Envelope bounds from Coulomb and oscillator tangents

(a) A particle in three dimensions has H = −∇² + V with V = 4r^(3/2) + r + √r/2 (ħ²/2m = 1). E(n, ℓ) is the level with n radial nodes and angular momentum ℓ. Enclose E(0, 2), E(1, 0) and E(1, 2).
(b) As in (a), with V = 4r^(3/2) + r + 4√r.
(c) As in (a), with V = 4r^(3/2) + r + 8√r.

Bounds are rounded outwards (lower ones down, upper ones up). Percentage gaps come from the rounded numbers as printed.

(a) Here V′ = 6√r + 1 + 1/(4√r), and
  (r²V′)′ = 3√r/8 + 15r^(3/2) + 2r ≥ 0
  (V′/r)′ = −3/(8r^(5/2)) − 3/r^(3/2) − 1/r² ≤ 0
So V is convex in −1/r and concave in r². It lies above each tangent A − Z/r, with levels A − Z²/(2n + 2ℓ + 2)², and below each tangent B + ω²r², with levels B + ω(4n + 2ℓ + 3).

E(0, 2). The best Coulomb contact solves r³V′ = 18, near r = 1.31. At r = 49/36, Z = r²V′ = 39445/2592 and A = V + rV′ = 4207/216, so E ≥ 4207/216 − (39445/15552)² > 13.04. For the oscillator r³V′ = 49/2 near 1.43. At r = 36/25, ω² = V′/(2r) = 5045/1728 and B = V − rV′/2 = 1449/500, so E ≤ 1449/500 + 7√(5045/1728) < 14.86.

E(1, 0). The best Coulomb contact solves r³V′ = 8, near r = 1.03. At r = 1, Z = r²V′ = 29/4 and A = V + rV′ = 51/4, so E ≥ 51/4 − (29/16)² = 2423/256 > 9.46. For the oscillator r³V′ = 49/2 near 1.43. At r = 25/16, ω² = V′/(2r) = 348/125 and B = V − rV′/2 = 205/64, so E ≤ 205/64 + 7√(348/125) < 14.89.

E(1, 2). The best Coulomb contact solves r³V′ = 32, near r = 1.55. At r = 25/16, Z = r²V′ = 10875/512 and A = V + rV′ = 755/32, so E ≥ 755/32 − (10875/4096)² > 16.54. For the oscillator r³V′ = 121/2 near 1.86. At r = 16/9, ω² = V′/(2r) = 1323/512 and B = V − rV′/2 = 203/54, so E ≤ 203/54 + 11√(1323/512) < 21.45.

The bounds, and their gap as a share of the state's kinetic energy, are
level | lower | upper | numerical (uncertified) | kinetic energy (uncertified) | gap
E(0, 2) | 13.04 | 14.86 | 14.607 | 5.90 | 31%
E(1, 0) | 9.46 | 14.89 | 14.247 | 5.76 | 94%
E(1, 2) | 16.54 | 21.45 | 20.807 | 8.48 | 58%

(b) Here V′ = 6√r + 1 + 2/√r, and
  (r²V′)′ = 3√r + 15r^(3/2) + 2r ≥ 0
  (V′/r)′ = −3/r^(5/2) − 3/r^(3/2) − 1/r² ≤ 0
So V is convex in −1/r and concave in r².

E(0, 2). The best Coulomb contact solves r³V′ = 18, near r = 1.24. At r = 81/64, Z = r²V′ = 250047/16384 and A = V + rV′ = 6021/256, so E ≥ 6021/256 − (83349/32768)² > 17.04. For the oscillator r³V′ = 49/2 near 1.36. At r = 36/25, ω² = V′/(2r) = 185/54 and B = V − rV′/2 = 756/125, so E ≤ 756/125 + 7√(185/54) < 19.01.

E(1, 0). The best Coulomb contact solves r³V′ = 8, near r = 0.964. At r = 1, Z = r²V′ = 9 and A = V + rV′ = 18, so E ≥ 18 − (9/4)² = 207/16 > 12.93. For the oscillator r³V′ = 49/2 near 1.36. At r = 36/25, ω² = V′/(2r) = 185/54 and B = V − rV′/2 = 756/125, so E ≤ 756/125 + 7√(185/54) < 19.01.

E(1, 2). The best Coulomb contact solves r³V′ = 32, near r = 1.48. At r = 25/16, Z = r²V′ = 12625/512 and A = V + rV′ = 965/32, so E ≥ 965/32 − (12625/4096)² > 20.65. For the oscillator r³V′ = 121/2 near 1.79. At r = 16/9, ω² = V′/(2r) = 189/64 and B = V − rV′/2 = 196/27, so E ≤ 196/27 + 11√(189/64) = 196/27 + 33√21/8 < 26.17.

The bounds, and their gap as a share of the state's kinetic energy, are
level | lower | upper | numerical (uncertified) | kinetic energy (uncertified) | gap
E(0, 2) | 17.04 | 19.01 | 18.639 | 6.50 | 30%
E(1, 0) | 12.93 | 19.01 | 18.088 | 6.33 | 96%
E(1, 2) | 20.65 | 26.17 | 25.315 | 9.15 | 60%

(c) Here V′ = 6√r + 1 + 4/√r, and
  (r²V′)′ = 6√r + 15r^(3/2) + 2r ≥ 0
  (V′/r)′ = −6/r^(5/2) − 3/r^(3/2) − 1/r² ≤ 0
So V is convex in −1/r and concave in r².

E(0, 2). The best Coulomb contact solves r³V′ = 18, near r = 1.17. At r = 121/100, Z = r²V′ = 411279/25000 and A = V + rV′ = 2893/100, so E ≥ 2893/100 − (137093/50000)² > 21.4. For the oscillator r³V′ = 49/2 near 1.29. At r = 49/36, ω² = V′/(2r) = 1440/343 and B = V − rV′/2 = 1001/108, so E ≤ 1001/108 + 7√(1440/343) < 23.7.

E(1, 0). The best Coulomb contact solves r³V′ = 8, near r = 0.902. At r = 81/100, Z = r²V′ = 44469/6250 and A = V + rV′ = 1971/100, so E ≥ 1971/100 − (44469/25000)² > 16.5. For the oscillator r³V′ = 49/2 near 1.29. At r = 36/25, ω² = V′/(2r) = 865/216 and B = V − rV′/2 = 1206/125, so E ≤ 1206/125 + 7√(865/216) < 23.7.

E(1, 2). The best Coulomb contact solves r³V′ = 32, near r = 1.41. At r = 36/25, Z = r²V′ = 74736/3125 and A = V + rV′ = 864/25, so E ≥ 864/25 − (9342/3125)² > 25.6. For the oscillator r³V′ = 121/2 near 1.72. At r = 16/9, ω² = V′/(2r) = 27/8 and B = V − rV′/2 = 304/27, so E ≤ 304/27 + 11√(27/8) = 304/27 + 33√6/4 < 31.5.

The bounds, and their gap as a share of the state's kinetic energy, are
level | lower | upper | numerical (uncertified) | kinetic energy (uncertified) | gap
E(0, 2) | 21.4 | 23.7 | 23.13 | 7.20 | 32%
E(1, 0) | 16.5 | 23.7 | 22.37 | 7.00 | 103%
E(1, 2) | 25.6 | 31.5 | 30.37 | 9.92 | 59%